The mixture A₄B in a three-dimensional trap, with Coulomb forces

Four bosons A of mass 3 and one particle B of mass 1 move in ℝ³, each with p²/2m + ½mx² (ħ = ω = 1). A pair at distance r has V = 0.25/r for AA and V = 0.75/r for AB. E is the ground-state energy.

Bounds, including those on the pairs' levels, are rounded outwards (lower ones down, upper ones up). The gap and its percentage come from the printed numbers.

The total mass is 12 + 1 = 13. Post's identity makes H − 3/2 a sum of pair terms ½wp² + ½kr² + V, with k = mm′/13 and w = (m + m′)²/(13mm′). Bazley's projection certifies their levels.
pair | number | k | w | √(wk) | first order | level ≥
AA | 6 | 9/13 | 4/13 | 0.4615 | 0.6923 + 0.3455 | 1.0100
AB | 4 | 3/13 | 16/39 | 0.30769 | 0.4615 + 0.7329 | 1.0482
So E ≥ 1.5 + 6 × 1.0100 + 4 × 1.0482 = 11.7528.

The internal kinetic energy of A₄ can be reshared, since any normalized mix of pᵢ − P/N, pⱼ − P′/N′ and two species' relative momentum is conjugate to r, with P and P′ their total momenta. A share s from N bosons of total mass M gives like pairs w = 4s/M, and n unlike pairs √w = Σ√(s(N − 1)²/Mn) + √((M + M′)²/13MM′n). A gives 0.946 (was 12/13) to AA and 0.054 (was 1/13) to AB (0.20 s to optimize).
pair | w, rounded down | √(wk) | first order | level ≥
AA | 0.946 × 1/3 ≥ 0.31533 | 0.4672 | 0.7008 + 0.3434 | 1.0170
AB | [√(0.054 × 3/16) + √(13/48)]² ≥ 0.38569 | 0.2983 | 0.4475 + 0.7443 | 1.0386
Now E ≥ 1.5 + 6 × 1.0170 + 4 × 1.0386 = 11.7564.

From above take exp(−½Σar²), with a = 0.56 for AA and 0.13 for AB. A pair has ⟨r²⟩ = (3/2)R and ⟨1/r⟩ = 2/√(πR), where R is its resistance in a network of conductances a. Modes within A have stiffness 4 × 0.56 + 1 × 0.13 = 2.37. Energies are rounded up.
pair | R | (3/4)a(1/m + 1/m′) | (3/4)kR | ⟨V⟩ | all such pairs
AA | 2/2.37 ≈ 0.8439 | 0.2800 | 0.4382 | 0.3071 | 6.1518
AB | (3/4)/2.37 + 1/0.5200 ≈ 2.2395 | 0.1300 | 0.3877 | 0.5656 | 4.3332
With the centre of mass, E ≤ 11.9850.

So 11.7564 ≤ E ≤ 11.9850. The gap 0.2286 is 5.6% of the trial state's Σ|⟨V⟩| = 4.11, and resharing gained little. Gaussians of the unrounded widths overshoot the reshared levels by totals of 0.0513 for AA and 0.1755 for AB, leaving 0.0018 for the trial state's extra kinetic energy and rounding.

Scaling every V gives:
V for AB | A's share to AB | Post | reshared | upper
0.15/r | 0.065 | 8.461 | 8.462 | 8.476
3/r | 0.065 | 20.777 | 20.778 | 22.334